Rydberg blockade on a 10-site patch of the square lattice, at detuning Δ = 4

10 atoms sit on a square grid of spacing 1 (dots are empty):
  1  2  3  .
  .  4  5  .
  .  6  7  .
  .  8  9 10
A radius of 1.6 blockades 20 pairs: 1–2, 1–4, 2–3, 2–4, 2–5, 3–4, 3–5, 4–5, 4–6, 4–7, 5–6, 5–7, 6–7, 6–8, 6–9, 7–8, 7–9, 7–10, 8–9, 9–10. No such pair may be doubly excited. In units of half the Rabi frequency, H = −Σ σˣᵢ − Δk on the allowed configurations, where k counts excited atoms and Δ = 4. Bound the lowest energy E₀.

Bounds, including those on Hψ/ψ, ⟨k⟩ and the cliques' levels, are rounded outwards (lower ones down, upper ones up). Widths come from the printed bounds.

Keeping the blockade only inside the cliques {1}, {2,3,4,5}, {6,7,8,9}, {10} enlarges the space, which can only lower the energy. Each clique is then a superatom whose drive grows as √size, with lowest level −(4 + √(16 + 4×4))/2 > −4.829 and −(4 + √(16 + 4×1))/2 > −4.237, so E₀ ≥ −2×4.829 − 2×4.237 = −18.132.

Off-diagonal elements are ≤ 0, so E₀ ≥ min Hψ/ψ for any ψ > 0 (Barta). The N(k) configurations with k excitations leave at most F(k) atoms free to be excited. Take ψ = 1.8ᵏ. Then Hψ/ψ (last column) is lowest for an excited set that leaves the most free:
k | N | such a set | its free atoms | F | −k/1.8 − 4k − 1.8F ≥
0 | 1 | {} | {1…10} | 10 | −18
1 | 10 | {1} | {3,5…10} | 7 | −17.16
2 | 25 | {1,3} | {6…10} | 5 | −18.12
3 | 16 | {1,3,10} | {6,8} | 2 | −17.27
4 | 3 | {1,3,6,10} | {} | 0 | −18.23
So this ψ gives E₀ ≥ −18.23. From above, ψ = 5.3ᵏ weights the rows by N×28.09ᵏ, mostly k = 3 (15.8%) and k = 4 (83.3%). The unrounded weights give ⟨k⟩ ≥ 3.823, so E₀ ≤ −(4 + 2/5.3)⟨k⟩ ≤ −16.73.

Now let ψ be any function of k. Barta gives E₀ ≥ −17.91 if every ratio r(k) = ψ(k+1)/ψ(k) has F(k)r(k) ≤ 17.91 − 4k − k/r(k−1). Rounding each down:
  r(0) = 17.91/10 → 1.791
  r(1) = (17.91 − 4 − 1/1.791)/7 → 1.907
  r(2) = (17.91 − 8 − 2/1.907)/5 → 1.772
  r(3) = (17.91 − 12 − 3/1.772)/2 → 2.108
and finally 17.91 − 16 − 4/2.108 ≈ 0.012 ≥ 0. This is a tridiagonal eigenproblem with squared off-diagonals (k+1)F(k) = 10, 14, 15, 8. Rayleigh's upper bound replaces F(k) by its mean (k+1)N(k+1)/N(k), giving 10, 2²×25/10 ≈ 10.0, 3²×16/25 ≈ 5.76, 4²×3/16 ≈ 3.00.

Or each excited atom brings its own factor:
atoms | neighbours | factor | true occupation ≈
1, 10 | 1: {2,4} | 3.84 | 0.95
3, 8 | 3: {2,4,5} | 2.22 | 0.69
2, 9 | 2: {1,3,4,5} | 0.21 | 0.0002
5, 6 | 5: {2,3,4,6,7} | 2.22 | 0.23
4, 7 | 4: {1,2,3,5,6,7} | 0.21 | 0.0002
Of the 55 configurations, none is worse than the first of these three:
  {2,7} excited, none free: −8 − 2/0.21 ≥ −17.524
  {2,9} excited, none free: −8 − 2/0.21 ≥ −17.524
  {1,3,7} excited, none free: −12 − 1/3.84 − 1/2.22 − 1/0.21 ≥ −17.473
So E₀ ≥ −17.524, against −18.23 with one factor.

Barta's and Rayleigh's bounds, each optimized separately, with parameters counted after symmetry and widths relative to the 1.2545 that driving provably gains below −16:
  ψ(k), from the two tridiagonal eigenvalues (4 parameters): [−17.9016, −16.7463], 92%
  a factor per excited atom (5 parameters): [−17.4204, −17.2336], 15%
  × a function of k (8 parameters): [−17.3817, −17.2339], 12%
  × a factor per free atom (11 parameters): [−17.2679, −17.2537], 1.1%
  × pair factors at distance 2 in the blockade graph (17 parameters): [−17.2660, −17.2538], 0.97%
  eigenvector (all 55 configurations): [−17.2546, −17.2545]

Eigenvectors also give E₀ ≥ −16.3266 at Δ = 3.75 and −18.1898 at 4.25. By concavity in Δ, the ground state's ⟨k⟩ lies between 4(17.2545 − 16.3266) = 3.7116 and 4(18.1898 − 17.2545) = 3.7412. So a measurement finds one of the 3 maximum independent sets with probability ≥ ⟨k⟩ − 3 ≥ 0.7116 (numerically 0.75).